A sum of squares for two coupled anharmonic coordinates

(a) A particle in two dimensions has H = −∇² + V with V = 9x⁴ + x³y/4 + x²y² + y⁴/4 (ħ²/2m = 1). E₀ is its lowest energy. Enclose E₀ between a sum of squares and a Gaussian.
(b) As in (a), with V = 9x⁴ + 4x³y + x²y² + y⁴/4.

Bounds are rounded outwards (lower ones down, upper ones up). Gaps and percentages come from the rounded numbers as printed.

(a) For any real vector field W, H = ΣAᵢ†Aᵢ + U with Aᵢ = ∂ᵢ + Wᵢ and U = V + div W − |W|². So E₀ ≥ min U.

W = (2x/3, 2y/3) has div W = 4/3 and |W|² = 4x²/9 + 4y²/9, so
  U = 9x⁴ + x³y/4 + x²y² + y⁴/4 − 4x²/9 − 4y²/9 + 4/3
    = 9(x² + xy/72 + y²/36 − 2/81)² + (35/144)(−xy/70 + y² − 8/9)² + 279x²y²/560 + 92/81
and E₀ ≥ 92/81 > 1.135.

W = (7x/3, 2y/3) has div W = 3 and |W|² = 49x²/9 + 4y²/9, so
  U = 9x⁴ + x³y/4 + x²y² + y⁴/4 − 49x²/9 − 4y²/9 + 3
    = 9(x² + xy/72 + y²/24 − 49/162)² + (15/64)(−xy/45 + y² − 188/405)² + (67/270)(xy + 86/603)² + 1279/603
and E₀ ≥ 1279/603 > 2.121.

Upper bound. Let ψ² be Gaussian with covariance C = [[α, κ], [κ, β]] and mean 0, so that its kinetic energy is tr C⁻¹/4. Here ⟨V⟩ = 27α² + 3ακ/4 + αβ + 2κ² + 3β²/4. With α = 1/6, β = 1/2 and κ = 0, E₀ ≤ (3/2 + 1/2) + (3/4 + 1/12 + 3/16) = 145/48 < 3.021.

So 2.121 ≤ E₀ ≤ 3.021, a gap of 30% of the zero-point energy. Numerically (uncertified) E₀ ≈ 2.9672. On the same scale the lower bounds 1.135 and 2.121 miss it by 62% and 29%, and the upper by 1.8%.

(b) W = (2x/3, 2y/3) has div W = 4/3 and |W|² = 4x²/9 + 4y²/9, so
  U = 9x⁴ + 4x³y + x²y² + y⁴/4 − 4x²/9 − 4y²/9 + 4/3
    = 9(x² + 2xy/9 − 2/81)² + (1/4)(y² − 8/9)² + (5/9)(xy + 4/45)² + 152/135
and E₀ ≥ 152/135 > 1.12.

W = (2x, y/2) has div W = 5/2 and |W|² = 4x² + y²/4, so
  U = 9x⁴ + 4x³y + x²y² + y⁴/4 − 4x² − y²/4 + 5/2
    = 9(x² + 2xy/9 − 2/9)² + (1/4)(y² − 1/2)² + (5/9)(xy + 4/5)² + 131/80
and E₀ ≥ 131/80 > 1.63.

W = (2x + y/6, x/6 + 2y/3) has div W = 8/3 and |W|² = 145x²/36 + 8xy/9 + 17y²/36, so
  U = 9x⁴ + 4x³y + x²y² + y⁴/4 − 145x²/36 − 8xy/9 − 17y²/36 + 8/3
    = 9(x² + 2xy/9 + y²/36 − 145/648)² + (35/144)(−8xy/35 + y² − 467/630)² + (3/70)(xy − 8/9)² + 295/144
and E₀ ≥ 295/144 > 2.04.

Upper bound. Here ⟨V⟩ = 27α² + 12ακ + αβ + 2κ² + 3β²/4. With α = 1/6, β = 1/2 and κ = 0, E₀ ≤ (3/2 + 1/2) + (3/4 + 1/12 + 3/16) = 145/48 < 3.03.

So 2.04 ≤ E₀ ≤ 3.03, a gap of 34% of the zero-point energy. Numerically (uncertified) E₀ ≈ 2.924. On the same scale the lower bounds 1.12, 1.63 and 2.04 miss it by 62%, 44% and 30%, and the upper by 3.6%.